A one-dimensional cluster A₂B₂ with contact forces

The real line holds two bosons A of mass 1 and two bosons B of mass 1. H = Σpᵢ²/2mᵢ + Σgᵢⱼδ(xᵢ − xⱼ) over six pairs (ħ = 1), where g(AA) = 2, g(AB) = −4 and g(BB) = −3. Is A₂B₂ stable, and where is the bottom E of its spectrum?

Decimal bounds, including those on the margin of stability, are rounded outwards (lower ones down, upper ones up). Percentages come from the printed bounds.

A pair of reduced mass μ has the cusp exp(−κ|x|), with κ = −μg: κ(AA) = −2 × 1/2 = −1, κ(AB) = 4 × 1/2 = 2 and κ(BB) = 3 × 1/2 = 3/2. So AB is bound at −½ × 2 × 4 = −4 and B₂ is bound at −½ × 3/2 × 3 = −9/4.

Hall–Post: the internal kinetic energy is the sum of the pairs' relative ones with weights (mᵢ + mⱼ)/4, and each weight divides that pair's energy. Dropping the AA repulsion leaves E ≥ −4 × 4/(1/2) − (9/4)/(1/2) = −73/2 = −36.5000.

Barta: E is at least the least Hψ/ψ of any positive ψ. The product ψ of the six cusps cancels every δ, and decays in each gap at the rate a = Σκ of the pairs spanning it. With vᵢ = −∂ᵢ ln ψ/mᵢ, the four orderings up to reflection have
ordering | a | v | Hψ/ψ = −Σ½mv² | probability
AABB | 3, 8, 11/2 | −3, −5, 5/2, 11/2 | −9/2 − 25/2 − 25/8 − 121/8 = −141/4 | 297/1453
ABAB | 3, 9/2, 11/2 | −3, −3/2, −1, 11/2 | −9/2 − 9/8 − 1/2 − 121/8 = −85/4 | 528/1453
ABBA | 3, 9/2, 3 | −3, −3/2, 3/2, 3 | −9/2 − 9/8 − 9/8 − 9/2 = −45/4 | 484/1453
BAAB | 11/2, 9/2, 11/2 | −11/2, 1, −1, 11/2 | −121/8 − 1/2 − 1/2 − 121/8 = −125/4 | 144/1453
The least value, in AABB, proves E ≥ −141/4 = −35.2500. The probabilities go as 1/Πa, halved for ABBA and BAAB with no separate mirror image, and averaging gives E ≤ −126537/5812 ≤ −21.7716.

The v need not be a gradient. Squaring ∂ᵢ + mᵢvᵢ proves E ≥ −max Σ½mv² whenever the separation speeds of two neighbours, before and after their exchange, add up to at least −2g: −4 for AA, 8 for AB and 6 for BB. The optimum rounds to this, with v reversed and negated in mirror images.
ordering | v | Σ½mv²
AABB | −2.18, −4.18, 1.69, 4.69 | 23.5385
ABAB | −3.98, −1.73, 0.4, 5.29 | 23.4887
ABBA | −4.61, −1.5, 1.5, 4.61 | 23.5021
BAAB | −4.75, 1, −1, 4.75 | 23.5625
In ABAB, for instance, AB has 2.25 + 5.75 = 8 with BAAB, BA has 2.13 + 5.87 = 8 with AABB and AB has 4.89 + 3.11 = 8 with ABBA. Hence E ≥ −23.5625.

For an upper bound, let the rate in a gap depend freely on the two groups that it separates: a = 3.7 for A–AB₂, 5.2 for B–A₂B, 7.4 for A₂–B₂ and 5.1 for AB–AB.
ordering | probability, rounded to sum to 1 | v | Σ½mv² | contacts Σga
AABB | 0.2508 | −3.7, −3.7, 2.2, 5.2 | 29.63 | 7.4 − 29.6 − 15.6 = −37.8
ABAB | 0.3640 | −3.7, −1.4, −0.1, 5.2 | 21.35 | −14.8 − 20.4 − 20.8 = −56
ABBA | 0.2557 | −3.7, −1.4, 1.4, 3.7 | 15.65 | −14.8 − 15.3 − 14.8 = −44.9
BAAB | 0.1295 | −5.2, 0.1, −0.1, 5.2 | 27.05 | −20.8 + 10.2 − 20.8 = −31.4
The unrounded entries give E ≤ −22.7037, and sums of 3, 8 and 24 such functions, with identical particles told apart and then symmetrized, give −22.9114, −22.9700 and −22.9990 (1.4 s).

Against E ≤ −22.9990, relative gaps are 59% for Hall–Post, 53% for Barta and 2.3% for the unrounded v, whose bound is −23.5175 (10 ms). Dropping the AA repulsion lowers that to −26.603. Uncertified, the optimum's multipliers (and the trial state) give probability 0.346 (0.368) to ABAB, 0.310 (0.274) to AABB and 0.199 (0.231) to ABBA, the trial state's three likeliest orderings, while ⟨δ⟩ is 1.22 (1.47) for AA, 2.59 (2.56) for AB and 2.67 (2.64) for BB.

The same bound on the fragments gives thresholds of at least −13.5414 for A + AB₂, −8 for AB + AB, at least −7.2074 for B + A₂B and −9/4 for A₂ + B₂. So A₂B₂ is stable, by at least 9.4576, or about 41% of |E|.